¹²⁰Pr in the d5/2–g7/2 shell model with a Gaussian force

¹²⁰Pr is modelled as nine protons and eleven neutrons outside an inert ¹⁰⁰Sn core, in the finite basis of the orbits 1d5/2 and 0g7/2 at ε = 0 and 0.2 MeV. They interact only through the force v exp(−r₁₂²/(0.6 b)²), for oscillator orbitals of length b, with v = −72, −48, −12 and 30 MeV in triplet-even, singlet-even, triplet-odd and singlet-odd states. Bound the ground-state energy E, the lowest of 56,276 levels.

After allowing for any numerical error, bounds are rounded outwards (lower ones down, upper ones up). Gaps come from the printed numbers.

Diagonal elements of the interaction V, in MeV:
d5/2–d5/2, J = 0…5: −0.95, −0.62, −0.30, −0.48, −0.16, −0.96
d5/2–g7/2, J = 1…6: −1.47, −0.61, −0.42, −0.39, −0.20, −0.53 (T = 0) and −0.12, −0.11, −0.05, −0.13, −0.04, −0.37 (T = 1)
g7/2–g7/2, J = 0…7: −1.10, −0.65, −0.36, −0.39, −0.18, −0.45, −0.11, −1.06
Between J = 0 pairs in d5/2, g7/2, V ≈ [−0.95, −0.41; −0.41, −1.10].

Average over all determinants of protons (d5/2)⁶ (g7/2)³, neutrons (d5/2)⁶ (g7/2)⁵. Pair counts times means of the unrounded V, isospin 0 then 1, are 21·(−0.7528) + 45·(−0.2624) for d5/2–d5/2, 24·(−0.4773) + 72·(−0.1602) for d5/2–g7/2 and 8.4375·(−0.7096) + 19.5625·(−0.2128) for g7/2–g7/2. With Σε = 1.6, this centroid gives E ≤ −59.15.

H is the sum over 190 pairs of V + (ε₁ + ε₂)/19, whose lowest eigenvalues, with their (J, T), are at least −1.711 (1, 0), −1.432 (0, 1), −1.039 (7, 0), −0.973 (5, 0), −0.794 (1, 0), −0.597 (2, 0), −0.595 (0, 1), −0.594 (3, 0) and −0.517 (6, 0). So E ≥ 190·(−1.711) ≥ −325.09. By Yang's bound one pair state holds at most 20·10/(2·28) = 25/7 pairs, so filling the multiplets gives E ≥ (75/7)·(−1.711) + (75/7)·(−1.432) + (375/7)·(−1.039) + (275/7)·(−0.973) + (75/7)·(−0.794) + (125/7)·(−0.597) + (75/7)·(−0.595) + 25·(−0.594) + (80/7)·(−0.517) ≥ −173.87.

Minimizing ⟨H⟩ over two-body density matrices that obey necessary conditions gives a lower bound. Coupled to good angular momentum, the matrix has 43 entries, with ⟨T²⟩ ≥ 2. D, Q and G require ⟨O†O⟩ ≥ 0 for O = aa, a†a† and a†a, and T1 and T2 require ⟨O†O + OO†⟩ ≥ 0 for a†a†a† and a†a†a, in blocks labelled by the rank and isospin of O. Where a row's optimum clearly violates a block not yet imposed, one is named. The last row gives up isospin averaging, to fix exactly Z = 9 valence protons.
conditions | blocks, largest size | E ≥ | gap | violated eigenvalue | time
D | 14, 3 | −286.98 | 8066% | G(1, 0): −13 | 20 ms
DQ | 28, 3 | −90.87 | 1037% | G(1, 0): −1.7 | 40 ms
DG | 30, 4 | −67.20 | 189% | Q(2, 0): −0.26 | 60 ms
DQG | 44, 4 | −65.36 | 123% | T2(3/2, 1/2): −0.17 | 70 ms
+T1 | 63, 17 | −65.36 | 123% | T2(3/2, 1/2): −0.17 | 0.2 s
+T2 | 84, 49 | −63.68 | 62% | – | 0.8 s
+sharp Z | 88, 97 | −63.25 | 47% | – | 6 s
From above, Hartree–Fock (0.1 s) gives −60.83 and diagonalization (56,276 states, 9.9 s) gives −61.94. So −63.25 ≤ E ≤ −61.94 MeV, with the lower bound from the +sharp Z row, whose own certificate isn't printed. Gaps to that upper bound are shares of 2.79 MeV, the trial state's gain below the centroid.

In the trial state, the DQG certificate's squares make up its gap of 3.42 MeV (G 74%, Q 26%). Of its 16 G blocks, these matter most. Listed, from unrounded values, are the lowest eigenvalue at the DQ optimum, the MeV lost if the block is dropped, its squares' value in the trial state, and the main transitions in its leading square.
block | eigenvalue | loss | value | transitions
(3, 0) | −1.73 | 1.8 | 0.32 | 61% g7/2→g7/2, 28% d5/2→d5/2, 8% g7/2→d5/2
(5, 0) | −1.71 | 1.7 | 0.56 | 38% g7/2→d5/2, 34% g7/2→g7/2, 18% d5/2→g7/2
(1, 0) | −1.74 | 1.6 | 0.21 | 76% g7/2→g7/2, 24% d5/2→d5/2
(1, 1) | −0.48 | 1.4 | 1.24 | 47% g7/2→g7/2, 27% g7/2→d5/2, 14% d5/2→g7/2
(0, 1) | 0.09 | 0.11 | 0.12 | 52% g7/2→g7/2, 48% d5/2→d5/2
(2, 1) | −0.33 | 0.0084 | 0.06 | 80% g7/2→g7/2, 18% g7/2→d5/2
(6, 0) | −0.72 | 0.0056 | 0.02 | 61% g7/2→d5/2, 39% d5/2→g7/2

The orbits' occupations (uncertified), and the number of pairs in the fullest J = 0 isotriplet, with I the total spin:
optimum | d5/2 | g7/2 | pairs | ⟨I²⟩
DQ | 8.97 | 11.03 | 20.26 | −610.7
DQG | 9.27 | 10.73 | 3.51 | 0.0
+T1 | 9.27 | 10.73 | 3.51 | 0.0
+T2 | 10.10 | 9.90 | 3.38 | 3.2
Hartree–Fock | 11.93 | 8.07 | 2.96 | 39.0
diagonalization | 10.42 | 9.58 | 2.70 | 2.0

With ⟨H⟩ ≤ −61.93 (just above the upper bound) added, the last rung proves that the lowest state has, on average, 6.35 to 12.00 nucleons in d5/2 and 7.99 to 13.65 in g7/2.